Temple and Schur bounds for Fe₄ as a sulfide-bridged chain

Sites 1, 4 are Fe³⁺ (s = 5/2); sites 2, 3 are Fe²⁺ (s = 2). H = Σ J Sᵢ·Sⱼ over 3 bonds (model values, cm⁻¹):
J = 180 on 1–2
J = 130 on 3–4
J = 40 on 2–3
Bound E(S), the lowest energy of total spin S, and find the ground state's spin.

Bounds are rounded outwards (lower ones down, upper ones up), and the squared elements w and the terms of Schur's sum are rounded up. Errors and differences come from the printed numbers.

With S(…) summing spins, H is H₀ = 180 S₁·S₂ + 130 S₃·S₄ plus V = 40 S₂·S₃. If S(1,2) and S(3,4) have spins a and b, H₀ has Kambe's levels ε = 90 a(a+1) + 65 b(b+1) − 2286.25. Also 40 S₂·S₃ ≥ −40×2×(2 + 1) = −240.

By Weyl, a sector's nth level is at least its nth ε − 240; ρ is this bound for n = 2. Its first Kambe state has ⟨H⟩ = η ≥ E, where each bond of V adds J × projection factors × the dot product of the groups it joins. V's squared elements w to other states follow from 6j symbols, and only nonzero ones are listed. Temple gives E ≥ η − Σw/(ρ − η) if η < ρ. The Schur complement gives E ≥ L if L < ρ and Σ w/(ε − 240 − L) ≤ η − L.

S = 0, 5 multiplets: (a, b) = (1/2, 1/2) at ε = −2170, (3/2, 3/2) at −1705, (5/2, 5/2) at −930, (7/2, 7/2) at 155, …
  η = −2170 + 40×(−4/3)×(−4/3)×(−3/4) = −6670/3, between −2223.34 and −2223.33, and ρ = −1945.
  To (3/2, 3/2) at −1705: w = 40²×98/9 < 17423
  Temple: E ≥ −2223.34 − 17423/278.33 ≥ −2286.0.
  Schur: L = −2276 works, as 17423/331 ≤ 52.64 ≤ 52.66.

S = 1, 13 multiplets: (a, b) = (1/2, 1/2) at ε = −2170, (1/2, 3/2) at −1975, (3/2, 1/2) at −1900, (3/2, 3/2) at −1705, …
  η = −2170 + 40×(−4/3)×(−4/3)×(1/4) = −19370/9, between −2152.23 and −2152.22, and ρ = −2215.
  To (1/2, 3/2) at −1975: w = 40²×224/81 < 4425
  To (3/2, 1/2) at −1900: w = 40²×224/81 < 4425
  To (3/2, 3/2) at −1705: w = 40²×490/81 < 9680
  Temple fails, as η ≥ ρ.
  Schur: L = −2280.4 works, as 4425/65.4 + 4425/140.4 + 9680/335.4 ≤ 67.67 + 31.52 + 28.87 = 128.06 ≤ 128.17.

S = 2, 18 multiplets: (a, b) = (1/2, 3/2) at ε = −1975, (3/2, 1/2) at −1900, (3/2, 3/2) at −1705, (1/2, 5/2) at −1650, …
  η = −1975 + 40×(−4/3)×(2/15)×(3/4) = −5941/3, between −1980.34 and −1980.33, and ρ = −2140.
  To (3/2, 1/2) at −1900: w = 40²×49/9 < 8712
  To (3/2, 3/2) at −1705: w = 40²×28/225 < 199.2
  To (1/2, 5/2) at −1650: w = 40²×64/25 = 4096
  To (3/2, 5/2) at −1380: w = 40²×98/25 = 6272
  Temple fails, as η ≥ ρ.
  Schur: L = −2187.9 works, as 8712/47.9 + 199.2/242.9 + 4096/297.9 + 6272/567.9 ≤ 181.88 + 0.83 + 13.75 + 11.05 = 207.51 ≤ 207.56.

Diagonalization certifies −2255.759 ≤ E(0) ≤ −2255.758. Errors from that upper end, relative to η − E ≈ −2223.33 + 2255.758 = 32.428, with Schur and Ritz keeping the lowest Kambe states exactly:
  Weyl: ≥ −2410 (476%)
  Temple: ≥ −2286.0 (93%)
  1 state: ≥ −2276 (62%), ≤ −2223.33 (100%)
  2 states: ≥ −2255.87 (0.35%), ≤ −2255.15 (1.9%)
  3 states: ≥ −2255.759 (<0.01%), ≤ −2255.757 (<0.01%)
Second-order perturbation theory, −2223.33 − 17423/465 ≈ −2260.8, is too low by 16% of η − E.

For other spins Weyl gives E(3) ≥ −1945 from (3/2, 3/2), E(4) ≥ −1620 from (3/2, 5/2), E(5) ≥ −1170 from (5/2, 5/2), and no less for the rest. That leaves S = 0 and 1 open. With every sector diagonalized, E(0) ≤ −2255.758 and any other spin has E ≥ −2212.21, so 0 is lowest, by at least 43.548 cm⁻¹.